Density-matrix bounds for xenon tetrafluoride (XeF₄) as the Xe–F1 bond stretches, (4e, 4o)

The model geometry is planar D4h, with these bond lengths in Å: each Xe–F 1.92. From there Xe–F1 is set to r = 1.6, 1.92, 2.3, 2.8, 3.3, 3.8 and 4.8 Å, the pieces moving rigidly. At each point H is the Coulomb Hamiltonian of 4 electrons in the 4 natural orbitals of a ¹A₁ CASSCF/def2-SVP (core potential on Xe) solution, with 29 inner orbitals (13 a₁, 2 a₂, 6 b₁, 8 b₂) kept full. This finite model is defined by its integrals in double precision, and its lower bounds say nothing about the continuum.

Orbitals at 1.92 Å (C2v labels; main atomic weights):
1 (a₁): mixed; F1 2p 61%, F3/F4 2p 19%
2 (a₁): σ*(Xe–F); F3/F4 2p 65%, Xe 5s 14%
3 (b₂): σ*(Xe–F3, Xe–F4); Xe 5p 56%, F3/F4 2p 32%
4 (a₁): σ*(Xe–F1, Xe–F2); Xe 5p 50%, F1 2p 17%, non-valence 17%

E(r) is H's lowest singlet eigenvalue, in millihartree (mEh) from −725.317 hartree. The correlation energy will mean its depth below the restricted Hartree–Fock solution of H that is reached from Φ, the closed-shell determinant of these orbitals with most weight in that state. How do the lower bounds hold up along this path, and do MP2 or coupled cluster fall below them?

Energy bounds are rounded outwards (lower ones down, upper ones up), and MP2, CCSD and CCSD(T) energies towards E. The bounds' gaps, and the percentages that follow, come from the printed numbers, and are rounded up where marked ≤.

⟨H⟩ is linear in the one- and two-electron density matrices (the moments), so its minimum under conditions that every state obeys is a lower bound, here certified in interval arithmetic. The minimizing moments are called the optimum. With annihilators a, occupations n = a†a and their total N, ⟨B†B⟩ ≥ 0 for any linear combination B of monomials aa (D), a†a† (Q) or a†a (G). For aaa (T1) or a†aa (T2), the three-electron terms cancel in ⟨B†B + BB†⟩ ≥ 0. The moments are spin-invariant, and obey the sum rules ⟨X(N − 4)⟩ = ⟨XS_z⟩ = 0 for X = 1 or a†a.

Full CI gives the trial state Ψ (¹A₁), which is numerically exact, so the gaps below are the lower bounds' own slack.
r | natural occupations | weight of Φ | correlation energy | E ≤
1.6 Å | 1.99 1.95 0.05 0.01 | 0.97 | 41.3 | 21.913
1.92 Å | 1.96 1.94 0.06 0.04 | 0.95 | 55.4 | −55.749
2.3 Å | 1.95 1.83 0.17 0.06 | 0.89 | 87.0 | −34.807
2.8 Å | 1.95 1.46 0.54 0.05 | 0.71 | 168 | −6.799
3.3 Å | 1.95 1.20 0.80 0.05 | 0.59 | 234 | 0.872
3.8 Å | 1.96 1.08 0.92 0.05 | 0.53 | 273 | 2.533
4.8 Å | 1.96 1.01 0.99 0.05 | 0.49 | 306 | 2.801

Lower bounds, with each gap as a share of the correlation energy:
r | DQ | DQG | DQG+T1 | DQG+T1+T2
1.6 Å | 14.66 (18%) | 21.898 (0.036%) | 21.912 (≤ 0.0025%) | 21.912 (≤ 0.0025%)
1.92 Å | −68.12 (22%) | −55.801 (0.094%) | −55.757 (0.014%) | −55.750 (≤ 0.0019%)
2.3 Å | −46.18 (13%) | −34.950 (0.16%) | −34.867 (0.069%) | −34.808 (≤ 0.0012%)
2.8 Å | −15.63 (5.3%) | −7.036 (0.14%) | −6.905 (0.063%) | −6.800 (≤ 0.00060%)
3.3 Å | −7.65 (3.6%) | 0.671 (0.086%) | 0.839 (0.014%) | 0.871 (≤ 0.00043%)
3.8 Å | −6.02 (3.1%) | 2.376 (0.058%) | 2.529 (0.0015%) | 2.532 (≤ 0.00037%)
4.8 Å | −5.83 (2.8%) | 2.647 (0.050%) | 2.800 (≤ 0.00033%) | 2.800 (≤ 0.00033%)
mean seconds | 0.01 | 0.02 | 0.02 | 0.05

Next is the DQG optimum, uncertified. An eigenvalue is the least value of a condition's mean square over B with coefficients of norm 1 (– if above −10⁻⁵).
r | DQG gap | largest difference from Ψ's occupations | T1 eigenvalue | T2 eigenvalue | gap closed by T1
1.6 Å | 0.015 | < 0.0001 | −0.00003 | −0.00006 | 93%
1.92 Å | 0.052 | 0.0001 | −0.00011 | −0.00026 | 85%
2.3 Å | 0.143 | 0.0005 | −0.00032 | −0.0012 | 58%
2.8 Å | 0.237 | 0.0010 | −0.00068 | −0.0036 | 55%
3.3 Å | 0.201 | 0.0009 | −0.0012 | −0.0051 | 84%
3.8 Å | 0.157 | 0.0007 | −0.0019 | −0.0039 | 97%
4.8 Å | 0.154 | 0.0006 | −0.0045 | −0.0057 | 99.4%

At 1.92 Å, Ψ has the leading weights |2200⟩ 0.951, |2020⟩ 0.022, |0202⟩ 0.011 (digits are occupations of that point's natural orbitals, in order). The DQG optimum violates T1, for example on orbitals 1 [mixed], 2 [σ*(Xe–F)], 3 [σ*(Xe–F3, Xe–F4)] and 4 [σ*(Xe–F1, Xe–F2)]. Take B₁ = a₄↓a₄↑a₃↑, B₂ = a₃↑a₁↓a₁↑ and B₃ = a₃↑a₂↓a₂↑ (braces are anticommutators).
rounded mean of | Ψ | DQG
{B₁†, B₁} = n₃↑n₄↑n₄↓ + (1−n₃↑)(1−n₄↑)(1−n₄↓) = 1 − n₃↑ − n₄↑ − n₄↓ + n₃↑n₄↑ + n₃↑n₄↓ + n₄↑n₄↓ | 0.95189 | 0.95109
{B₂†, B₂} = n₁↑n₁↓n₃↑ + (1−n₁↑)(1−n₁↓)(1−n₃↑) | 0.03354 | 0.03436
{B₃†, B₃} = n₂↑n₂↓n₃↑ + (1−n₂↑)(1−n₂↓)(1−n₃↑) | 0.00189 | 0.00207
{B₁†, B₂} = [n₃↑ + (1−n₃↑)]a†₄↑a†₄↓a₁↓a₁↑ = a†₄↑a†₄↓a₁↓a₁↑ | −0.10662 | −0.10729
{B₁†, B₃} = [n₃↑ + (1−n₃↑)]a†₄↑a†₄↓a₂↓a₂↑ = a†₄↑a†₄↓a₂↓a₂↑ | −0.03821 | −0.04035
{B₂†, B₃} = [n₃↑ + (1−n₃↑)]a†₁↑a†₁↓a₂↓a₂↑ = a†₁↑a†₁↓a₂↓a₂↑ | 0.00704 | 0.00771
For B = B₁ − 4B₂ + 31B₃, the last column gives ⟨B†B + BB†⟩ = 0.95109 + 16×0.03436 + 961×0.00207 + 8×0.10729 − 62×0.04035 − 248×0.00771 = −0.06534, against 0.04284 in Ψ. Alone, this 3×3 block gives E ≥ −55.797, closing 7.7% of the gap.

At 2.8 Å, where the DQG gap is largest in mEh, Ψ has the leading weights |2200⟩ 0.713, |2020⟩ 0.263, |0202⟩ 0.017. The DQG optimum violates T2, for example on orbitals 1 [σ*(Xe–F3, Xe–F4)], 2 [mixed] and 3 [σ*(Xe–F1, Xe–F2)]. Take B₁ = a†₃↓a₂↓a₂↑, B₂ = n₁↑a₃↑ and B₃ = n₃↓a₃↑, with {B₁†, B₂} = 0.
rounded mean of | Ψ | DQG
{B₁†, B₁} = n₂↑n₂↓(1−n₃↓) + (1−n₂↑)(1−n₂↓)n₃↓ = n₃↓ + n₂↑n₂↓ − n₂↑n₃↓ − n₂↓n₃↓ | 0.9984 | 0.9985
{B₂†, B₂} = n₁↑n₃↑ + n₁↑(1−n₃↑) | 0.9762 | 0.9757
{B₃†, B₃} = n₃↑n₃↓ + (1−n₃↑)n₃↓ | 0.2691 | 0.2694
{B₁†, B₃} = a†₂↑a†₂↓a₃↓a†₃↓a₃↓a₃↑ = a†₂↑a†₂↓a₃↓a₃↑ | −0.4429 | −0.4430
{B₂†, B₃} = n₁↑n₃↑n₃↓ + n₁↑(1−n₃↑)n₃↓ = n₁↑n₃↓ | 0.2630 | 0.2686
For B = 3B₁ − 2B₂ + 7B₃, the last column gives ⟨B†B + BB†⟩ = 9×0.9985 + 4×0.9757 + 49×0.2694 − 42×0.4430 − 28×0.2686 = −0.0369, against 0.1105 in Ψ. Alone, this 3×3 block gives E ≥ −7.006, closing 13% of the gap.

That optimum also violates T1, for example on orbitals 1 [σ*(Xe–F3, Xe–F4)], 2 [mixed] and 4 [σ*(Xe–F3, Xe–F4)]. Take B₁ = a₄↑a₂↓a₁↑ and B₂ = a₄↑a₁↓a₁↑.
rounded mean of | Ψ | DQG
{B₁†, B₁} = n₁↑n₂↓n₄↑ + (1−n₁↑)(1−n₂↓)(1−n₄↑) = 1 − n₁↑ − n₂↓ − n₄↑ + n₁↑n₂↓ + n₁↑n₄↑ + n₂↓n₄↑ | 0.00072 | 0.00064
{B₂†, B₂} = n₁↑n₁↓n₄↑ + (1−n₁↑)(1−n₁↓)(1−n₄↑) | 0.00002 | 0.00008
{B₁†, B₂} = [n₁↑n₄↑ − (1−n₁↑)(1−n₄↑)]a†₂↓a₁↓ = −(1 − n₁↑ − n₄↑)a†₂↓a₁↓ | 0.00012 | 0.00055
In the last column the cross term's size exceeds the Cauchy–Schwarz limit √(0.00064×0.00008) = 0.00023. For B = B₁ − B₂, ⟨B†B + BB†⟩ = 0.00064 + 0.00008 − 2×0.00055 = −0.00038, against 0.00050 in Ψ. Alone, this 2×2 block gives E ≥ −7.012, closing 10% of the gap.

At 4.8 Å, Ψ has the leading weights |2200⟩ 0.494, |2020⟩ 0.482, |0202⟩ 0.011. The DQG optimum violates T1, for example on orbitals 1 [σ*(Xe–F3, Xe–F4)], 2 [mixed], 3 [σ*(Xe–F1, Xe–F2)] and 4 [σ*(Xe–F3, Xe–F4)]. Take B₁ = a₄↑a₂↓a₁↑ and B₂ = a₄↓a₃↑a₁↑.
rounded mean of | Ψ | DQG
{B₁†, B₁} = n₁↑n₂↓n₄↑ + (1−n₁↑)(1−n₂↓)(1−n₄↑) = 1 − n₁↑ − n₂↓ − n₄↑ + n₁↑n₂↓ + n₁↑n₄↑ + n₂↓n₄↑ | 0.0003 | 0.0001
{B₂†, B₂} = n₁↑n₃↑n₄↓ + (1−n₁↑)(1−n₃↑)(1−n₄↓) | 0.0000 | −0.0001
{B₁†, B₂} = [n₁↑ + (1−n₁↑)]a†₂↓a†₄↑a₄↓a₃↑ = a†₂↓a†₄↑a₄↓a₃↑ | 0.0000 | −0.0025
The last column's −0.0001 for B₂ is already impossible, and the cross term makes it worse. For B = B₁ + B₂, ⟨B†B + BB†⟩ = 0.0001 − 0.0001 − 2×0.0025 = −0.0050, against 0.0003 in Ψ. Alone, this 2×2 block gives E ≥ 2.677, closing 19% of the gap.

MP2, CCSD (iterated from the CISD amplitudes) and CCSD(T) are floating-point values for the same H, on the restricted Hartree–Fock solution that Φ relaxes to. A value below a lower bound is marked with the first rung that shows it. A ? means that the printed bounds do not decide. Unmarked values lie above E.
r | HOMO–LUMO gap (hartree) | MP2 | CCSD | CCSD(T)
1.6 Å | 0.71 | 34.4 | 21.914 | 21.913 ?
1.92 Å | 0.68 | −37.7 | −55.759 < DQG+T1 | −55.765 < DQG+T1
2.3 Å | 0.51 | −3.6 | −34.887 < DQG+T1 | −34.890 < DQG+T1
2.8 Å | 0.30 | 49.8 | −6.830 < DQG+T1+T2 | −6.912 < DQG+T1
3.3 Å | 0.20 | 49.6 | 1.12 | 0.66 < DQG
3.8 Å | 0.15 | 10.9 | 3.00 | 2.09 < DQG
4.8 Å | 0.10 | −101.7 < DQ | 3.44 | 2.06 < DQG
CCSD is below this H's exact energy at 1.92 Å, 2.3 Å and 2.8 Å, at 2.3 Å by at least −34.808 − (−34.887) = 0.079 mEh (0.091% of the correlation energy). CCSD(T) is below this H's exact energy at 1.92 Å, 2.3 Å, 2.8 Å, 3.3 Å, 3.8 Å and 4.8 Å, at 4.8 Å by at least 2.800 − 2.06 = 0.74 mEh (0.24% of the correlation energy). MP2 is below this H's exact energy at 4.8 Å, by at least 2.800 − (−101.7) = 104.5 mEh (34% of the correlation energy).

One point's lower bound and another's upper bound enclose E(4.8 Å) − E(1.92 Å), which the trial energies put at 58.55.
conditions | at least | at most | width over that
DQG | 2.647 − (−55.749) = 58.396 | 2.801 − (−55.801) = 58.602 | 0.35%
DQG+T1 | 2.800 − (−55.749) = 58.549 | 2.801 − (−55.757) = 58.558 | 0.015%
DQG+T1+T2 | 2.800 − (−55.749) = 58.549 | 2.801 − (−55.750) = 58.551 | 0.0034%
DQ proves that 1.92 Å is the lowest of these points in this orbital space.